Relaxation rate of a birth–death process with self-repressed production

A count n = 0, 1, 2, … rises by one at rate b(n) = 20/(n + 2) (self-repressed production) and falls by one at rate d(n) = 0.02n(n − 1)(n − 2) + 0.5 min(n, 3) (three-body loss + service). Bound the generator's gap Δ, with no cut-off on n.

Bounds are rounded outwards (lower ones down, upper ones up), and the constant B in Hardy's inequality is rounded up. Percentages come from the printed bounds.

For any observable f, the differences f(n+1) − f(n) decay under a tridiagonal matrix whose row n is −d(n), a(n) = b(n) + d(n+1), −b(n+1). Constants drop out, so its lowest level is Δ. A positive trial vector with successive ratios v(n) gives Chen's Barta-type bound Δ ≥ inf κ(n), κ = a(n) − d(n)/v(n−1) − b(n+1)v(n).
With v = 1, κ = (3n⁴ + 12n³ + 3n² − 18n + 1000)/[50(n + 2)(n + 3)] for n ≥ 3, and runs 23/6, 13/6, 1.62, 77/75, 1.20, 109/70, …. Its least value is at n = 3, so Δ ≥ 77/75.

From π(n+1)/π(n) = b(n)/d(n+1), the equilibrium π runs 0.00028, 0.0055, 0.037, 0.114, 0.230, 0.284, 0.208, 0.091, 0.025, 0.0043, …, with median 5. Hardy's inequality gives Δ ≥ 1/(4B), where B is the largest product of a tail's probability and the resistance Σ1/(πb) between it and the median. From the unrounded π, the largest on each side are 0.1567 × 3.497 for n ≤ 3 and 0.3290 × 1.232 for n ≥ 6. So Δ ≥ 1/(4 × 0.548) ≥ 0.456.

To force κ ≥ x, take p(n) = b(n+1)v(n) from the pivots p(n) = a(n) − x − b(n)d(n)/p(n−1):
n | b | d | a | p at x = 1.48, rounded down | at 1.5, up
0 | 10 | 0 | 10.5 | 9.02 | 9
1 | 20/3 | 0.5 | 23/3 | 5.81 | 5.8
2 | 5 | 1 | 6.62 | 4.27 | 4.26
3 | 4 | 1.62 | 5.98 | 2.98 | 2.96
4 | 10/3 | 1.98 | 181/30 | 2.33 | 2.31
5 | 20/7 | 2.7 | 473/70 | 1.96 | 1.92
6 | 2.5 | 3.9 | 8.2 | 1.74 | 1.63
7 | 20/9 | 5.7 | 4699/450 | 1.68 | 1.18
8 | 2 | 8.22 | 13.58 | 2.31 | −1.85
9 | 20/11 | 11.58 | 1949/110 | – | –
As p(8) ≥ b(9), continue with v = 1. Then κ(9 + j) − 1.48 ≥ (3j⁴ + 120j³ + 1711j² + 9998j + 19744)/[50(j + 11)(j + 12)] ≥ 0, so Δ ≥ 1.48. The pivot −1.85 shows that a finite block has a level at or below 1.5, so Δ ≤ 1.5.

The same two tests, with x optimized:
pivots kept | tail v | Δ ≥ | Δ ≤ | width over the best upper bound | seconds
2 | 1 | 1.02 | 6.78 | 387% | 0.1
3 | 1 | 1.02 | 4.62 | 242% | 0.1
5 | 1 | 1.21 | 2.28 | 72% | 0.09
7 | 1 | 1.436 | 1.60 | 11% | 0.08
9 | 1 | 1.4879 | 1.4927 | 0.32% | 0.09
10 | 1 | 1.48905 | 1.48949 | 0.030% | 0.1
12 | 1 | 1.48916 | 1.48917 | <0.001% | 0.1

So 1.48916 ≤ Δ ≤ 1.48917, a width of under 0.001% of the upper bound. Hardy reaches 31% of that bound, and v = 1 reaches 69%. The test function n has ⟨b⟩/Var n ≈ 3.04/1.98, about 1.03 times that bound (uncertified).